Young-diagram inequalities for an SU(3) strip with three sites, one square and three pentagons per cell

For each n ∈ ℤ, the sites aₙ, bₙ and cₙ have three states (colours), P swaps two sites, and

H = Σₙ [P(aₙ, bₙ) + P(bₙ, cₙ₊₁) + 2 [P(aₙ, cₙ) + P(cₙ, aₙ₊₂)] + P(cₙ, aₙ₊₁)].

Bound the ground-state energy per cell, e, in exact rationals.

Bounds are rounded outwards (lower ones down, upper ones up), but values after ≈ are rounded to the nearest. The gap and percentages come from the printed bounds.

Averaged over n, let x = ⟨P(aₙ, bₙ) + P(bₙ, cₙ₊₁)⟩/2, y = ⟨P(aₙ, cₙ)⟩, z = ⟨P(cₙ, aₙ₊₁)⟩ and u = ⟨P(cₙ, aₙ₊₂)⟩, so that e = 2x + 2y + z + 2u. A block here is two groups of sites, with one coupling inside each and one between them. The sum P(A) of all swaps in a group equals Σ(column − row) over the boxes of its Young diagram, which has at most three rows and is written by row lengths. The swaps across are P(A; B) = P(A ∪ B) − P(A) − P(B), and α⊗β → γ gives the diagrams of A, B and A ∪ B. A block's lowest level, averaged over its images under the lattice's symmetries, is a linear inequality on the means, and a linear program combines these.

Single bonds give x ≥ −1, y ≥ −1, z ≥ −1 and u ≥ −1, so e ≥ −2 − 2 − 1 − 2 = −7. Such blocks of three gain nothing in x, y, z and u alone.

Blocks of four sites:
- P(c₁, b₃, c₃; a₃) is least for [21]⊗[1] → [211], at −2 − 0 = −2, so x + y + u ≥ −2 (the last optimum had −3).
- P(c₁, c₂; a₂, a₃) is least for [11]⊗[2] → [211], at −2 + 1 − 1 = −2, tied with [2]⊗[11] → [211] and [2]⊗[2] → [22], so y + 2z + u ≥ −2 (was −4).
Then e = (1/2)x + (3/2)(x + y + u) + (1/2)(y + 2z + u) ≥ −1/2 − 3 − 1 = −9/2 = −4.5. An optimal point is x = −1, y = −1/2, z = −1/2, u = −1/2.

Blocks of five sites:
- P(c₁, c₂, b₃, c₃; a₃) is least for [22]⊗[1] → [221], at −2 − 0 = −2, tied with [31]⊗[1] → [311], so x + y + z + u ≥ −2 (was −5/2).
Then e = (x + y + z + u) + (x + y + u) ≥ −2 − 2 = −4. An optimal point is x = 0, y = −1, z = 0, u = −1. Such blocks of six gain nothing in x, y, z and u alone.

All two-group blocks of up to six among nine consecutive sites (ordered a₁, b₁, c₁, a₂, …), with 17 unknowns, stay at −4.

From above, take products of antisymmetrized blocks. A swap is −1 inside one, and between blocks its mean is the chance of equal colours. Periods of 1, 2, 3 and 4 cells were searched.
- Single sites, repeated every cell: give colour 1 to a₁, colour 2 to b₁ and colour 3 to c₁. Then x = 0, y = 0, z = 0 and u = 0, so e ≤ 0.
- Pairs, repeated every three cells: antisymmetrize c₁a₃ in colours {1, 2}, c₂a₄ in colours {1, 3} and c₃a₅ in colours {2, 3}; give colour 1 to b₂, colour 2 to b₁ and colour 3 to b₃. Then x = 0, y = 1/4, z = 1/4 and u = −1, so e ≤ −5/4 = −1.25.
- Up to three sites, repeated every cell: antisymmetrize a₁b₁c₁ in a singlet. Then x = (−1 + 1/3)/2 = −1/3, y = −1, z = 1/3 and u = 1/3, so e ≤ −5/3 ≈ −1.6667.

Numerically, weighted clusters of 9 sites certify e ≥ −3.826 (0.6 s for the best cluster tried), and a matrix-product state of bond dimension 32 certifies e ≤ −2.668 (5 s). The gap between the rational bounds −4 and −5/3 is 2.33, about 47% of the best upper bound's depth below the infinite-temperature energy of 7/3.

The matrix-product state has x = −0.554, y = −0.579, z = −0.043 and u = −0.180 (uncertified).

With coupling J on the y and u bonds, e = 2x + Jy + z + Ju. The inequalities above give:

J | optimal x, y, z, u | e ≥
0 to 1 | −1, 0, −1, 0 | −3
1 to 2 | −1, 0, 0, −1 | −2 − J
2 to 4 | 0, −1, 0, −1 | −2J